Stretching zero-point energy of FMgI

Consider the 2 bonds of FMgI, leaving out all other motion: 1 is Mg–F (1.751 Å, a = 1.71 Å⁻¹); 2 is Mg–I (2.534 Å, a = 1.17 Å⁻¹). With Δrᵢ a bond's extension and aᵢ its Morse parameter, let xᵢ = aᵢΔrᵢ ∈ ℝ, pᵢ = −i∂/∂xᵢ and yᵢ = 1 − exp(−xᵢ). Wilson's kinetic matrix and B3LYP/def2-TZVPP force constants, rounded and without couplings under 0.4%, give symmetric matrices g and f. In cm⁻¹, H = p·gp + y·fy, with

p·gp = 4.65p₁² + 1.14p₂² − 2.8p₁p₂,
y·fy = 29000y₁² + 25900y₂² + 1300y₁y₂.

Bound its lowest eigenvalue E. All claims are about this model, not about experiment.

Bounds, including any figure marked "at least" or "at most", are rounded outwards (lower ones down, upper ones up); within lower bounds, ε and d·η/2 are rounded up, and the bonds' energies down, while the full N is shrunk slightly. The percentages below come from the printed numbers.

Uncoupled, each bond would be a Morse oscillator with energy √(gᵢᵢfᵢᵢ) − gᵢᵢ/4, in all 366.057 + 171.546 = 537.603. Since |2gᵢⱼpᵢpⱼ| ≤ ε(gᵢᵢpᵢ² + gⱼⱼpⱼ²) for ε = |gᵢⱼ|/√(gᵢᵢgⱼⱼ), and likewise for f, paying for the cross terms leaves the shares (0.391, 0.391) of the gᵢᵢ and (0.976, 0.976) of the fᵢᵢ. So E ≥ 226.39 + 106.03 = 332.42, and with one quantum in bond 2 the next level is at least 543.83.

Completing a square with any vector field F(x) gives p·gp ≥ div F − F·g⁻¹F. Take F = N(y − η) for a matrix N with diagonal d, so that div F = Σdᵢ(1 − yᵢ), and put η = f⁻¹d/2. What remains is a quadratic form, and

E ≥ tr N − d·η/2 whenever f − Nᵀg⁻¹N ⪰ 0.

For N = diag(262.3, 88.6) that matrix has the pivots 5520, 21.9, and E ≥ 350.9 − 0.66. The choice N = √(gf) makes the matrix vanish. Its trace is half the sum of the harmonic frequencies 262.8, 762.4, which before their rounding is at least 512.558. It has d = (359.02, 153.54) and η = (0.00613, 0.00281), whose unrounded values give d·η/2 ≤ 1.316. A rounded version that passes the test exactly is N = [359.02, −64.85; −77.76, 153.53], which gives 511.234.

From above, take the product of exp(−bᵢ(1 − mᵢ)xᵢ + bᵢyᵢ), with b = (78.97, 150.7) and means ⟨y⟩ = m = (0.00626, 0.00316). Its energy is 268.08 (kinetic) + 268.13 (variances) + 1.42 (m·fm). Ritz's method multiplies it by polynomials in y. Each distance below is to the best opposite bound, 511.28397 or 511.28455, relative to the anharmonic correction 1.316.

method | bound | distance | time
N diagonal | ≥ 350.24 | 12200% | 20 ms
N full (4 entries) | ≥ 511.242 | 3.2% | 2 ms
degree 0 (1 function) | ≤ 537.7 | 2010% | 10 ms
degree 2 (6 functions) | ≤ 513.1 | 138% | 10 ms
degree 4 (15 functions) | ≤ 511.43 | 11% | 10 ms
degree 6 (28 functions) | ≤ 511.297 | 0.99% | 10 ms
degree 8 (45 functions) | ≤ 511.2856 | 0.12% | 10 ms
degree 12 (91 functions) | ≤ 511.28455 | 0.044% | 20 ms

Temple's inequality, with the variance 0.01882 at degree 12 and the next level's bound 543.83, gives E ≥ 511.28397. That beats the full N. So 511.28397 ≤ E ≤ 511.28455 for FMgI, and the uncoupled value is too high by at least 26.

Relative to the diagonal, bonds 1 and 2 are coupled by −0.608 in g and 0.024 in f, and their y's have correlation −0.325 in the Ritz state. Ignoring it costs at most 170 from below (N diagonal) and at most 27 from above (a product).

Gaps and ratios use the printed bounds unless stated. Intermediate decimals and uncertified values are each rounded from full precision. The final lower bound is from Temple's inequality. The rounded N that is printed proves less.